Handy–Bessis bounds for the potential 0.3x⁶ on −2 < x < 2

A particle is held in −2 < x < 2 by hard walls, where ψ = 0. It has H = ½p² + V, with V = 0.3x⁶ and ħ = m = 1. Bound the lowest level, E₀.

Bounds, including derived ones, are rounded outwards (lower ones down, upper ones up). Widths and widening factors come from the printed numbers.

The lowest state has no node, so μₜ = ∫xᵗψ dx are the moments of a positive measure. For a test function h, (H − E)h = R with
  R = −0.5h″ + (0.3x⁶ − E)h.
At E = E₀, ∫Rψ dx = −σh(−2) − σh(2), where σ = 0.5|ψ′| at x = 2. Taking h = xᵗ for even t gives
  0.3μₜ₊₆ − Eμₜ − 0.5t(t − 1)μₜ₋₂ + 2σ·2ᵗ = 0
With μ₀ = 1, in terms of E, μ₂, μ₄ and μ₆,
  σ = 0.5E − 0.15μ₆
  μ₈ = (10 − 40E + 10Eμ₂ + 12μ₆)/3
  μ₁₀ = (−160E + 60μ₂ + 10Eμ₄ + 48μ₆)/3
  μ₁₂ = (−640E + 150μ₄ + 192μ₆ + 10Eμ₆)/3
  μ₁₄ = (−7580E − 400E² + 100E²μ₂ + 3144μ₆ + 120Eμ₆)/9

Their Hankel matrix must be positive, also when weighted by 4 − x². For instance,
  μ₄μ₈ − μ₆² = (10μ₄ − 40Eμ₄ + 10Eμ₂μ₄ + 12μ₄μ₆ − 3μ₆²)/3 ≥ 0
  μ₆μ₁₀ − μ₈² = (−100 + 800E − 1600E² − 200Eμ₂ + 800E²μ₂ − 240μ₆ + 480Eμ₆ − 100E²μ₂² + 180μ₂μ₆ − 240Eμ₂μ₆ + 30Eμ₄μ₆)/9 ≥ 0
Where that fails, some h has R > 0 and is not negative at a wall, which the integral above forbids at E₀. At E = 0.22,
  h = −x² + 4.3
  h″ = −2
  R = −0.3x⁸ + 1.29x⁶ + 0.22x² + 0.054
R is positive for −2 < x < 2, with minimum 0.054 at x = 0. As h > 0 too, the local energy E + R/h exceeds E, and E₀ > 0.22 (Barta).
At E = 0.49,
  h = −x⁸ + 7x⁶ + 7x⁴ − 153x² + 311
  h″ = −56x⁶ + 210x⁴ + 84x² − 306
  R = −0.3x¹⁴ + 2.1x¹² + 2.1x¹⁰ − 45.41x⁸ + 117.87x⁶ − 108.43x⁴ + 32.97x² + 0.61
R is positive for −2 < x < 2, with minimum 0.51 at x ≈ ±0.886. Also h > 0, so E₀ > 0.49.
At E = 0.6,
  h = −x⁴ + 7x² − 11.8
  h″ = −12x² + 14
  R = −0.3x¹⁰ + 2.1x⁸ − 3.54x⁶ + 0.6x⁴ + 1.8x² + 0.08
R is positive for −2 < x < 2, with minimum 0.080 at x = 0. Here h(2) = 0.2, and h changes sign at x ≈ ±1.68. Kept only where h < 0, so that hR < 0, the test function is a trial state of energy below E, so E₀ < 0.6.
At E = 0.525,
  h = x⁸ − 7x⁶ − 10x⁴ + 173x² − 336
  h″ = 56x⁶ − 210x⁴ − 120x² + 346
  R = 0.3x¹⁴ − 2.1x¹² − 3x¹⁰ + 51.375x⁸ − 125.125x⁶ + 110.25x⁴ − 30.825x² + 3.4
R is positive for −2 < x < 2, with minimum 0.73 at x ≈ ±0.449. Here h(2) = 4, and h changes sign at x ≈ ±1.92, so E₀ < 0.525.
The table has the best bounds found as more moments are used, each with an exactly checked h. Diagonalization guides the search for E. The interval's width is relative to the first excitation energy, E₁ − E₀ ≈ 1.41.

moments up to | largest parity block | E₀ | width | seconds
x⁶ | 2 | ≥ −0.01 | — | 0.04
x⁸ | 3 | ≥ 0.24 | — | 0.05
x¹⁰ | 3 | [0.42, 0.57] | 0.11 | 0.06
x¹² | 4 | [0.44, 0.57] | 0.092 | 0.06
x¹⁴ | 4 | [0.495, 0.520] | 0.018 | 0.07
x¹⁶ | 5 | [0.496, 0.519] | 0.016 | 0.07
x²⁰ | 6 | [0.50507, 0.50585] | 5.5×10⁻⁴ | 0.08
x²⁴ | 7 | [0.505482, 0.505504] | 1.6×10⁻⁵ | 0.09
x²⁸ | 8 | [0.50549359, 0.50549407] | 3.4×10⁻⁷ | 0.09

With moments up to x¹⁰: without the matrix weighted by 4 − x², only E₀ ≥ 0.42 is found. Leaving out the sign of σ widens the interval to [0.29, 0.57], by a factor of 1.9.

E₀ is concave in the coefficient of x⁶ in V, with slope ⟨x⁶⟩. The same method gives E₀ ≥ 0.4929577 at 0.27 and E₀ ≥ 0.5172343 at 0.33. The chords to E₀ ≤ 0.50549407 at 0.3 put ⟨x⁶⟩ in [0.391, 0.418], and diagonalization gives 0.404.

Let E* be the lowest level for odd states. With test functions x h, and now μₜ = ∫xᵗ x ψ dx and σ = 0.5x |ψ′| at x = 2,
  R = −0.5h″ − x⁻¹h′ + (0.3x⁶ − E)h
  0.3μₜ₊₆ − Eμₜ − 0.5t(t + 1)μₜ₋₂ + 2σ·2ᵗ = 0
  σ = 0.5E − 0.15μ₆
  μ₈ = (30 − 40E + 10Eμ₂ + 12μ₆)/3
  μ₁₀ = (−160E + 100μ₂ + 10Eμ₄ + 48μ₆)/3
At E = 1.8,
  h = −x⁶ + 13x⁴ − 57x² + 86
  h′ = −6x⁵ + 52x³ − 114x
  h″ = −30x⁴ + 156x² − 114
  R = −0.3x¹² + 3.9x¹⁰ − 17.1x⁸ + 27.6x⁶ − 2.4x⁴ − 27.4x² + 16.2
R is positive for −2 < x < 2, with minimum 0.50 at x ≈ ±1.00. Also h > 0, so E* > 1.8.
At E = 2.03,
  h = x⁸ + 50x⁶ − 740x⁴ + 3330x² − 4930
  h′ = 8x⁷ + 300x⁵ − 2960x³ + 6660x
  h″ = 56x⁶ + 1500x⁴ − 8880x² + 6660
  R = 0.3x¹⁴ + 15x¹² − 222x¹⁰ + 996.97x⁸ − 1616.5x⁶ + 452.2x⁴ + 640.1x² + 17.9
R is positive for −2 < x < 2, with minimum 5.5 at x ≈ ±1.36. Here h(2) = 6, and h changes sign at x ≈ ±1.98, so E* < 2.03.
Moments up to x²⁸ put E* in [1.9193490, 1.9193542], and E* − E₀ in [1.41385493, 1.41386061].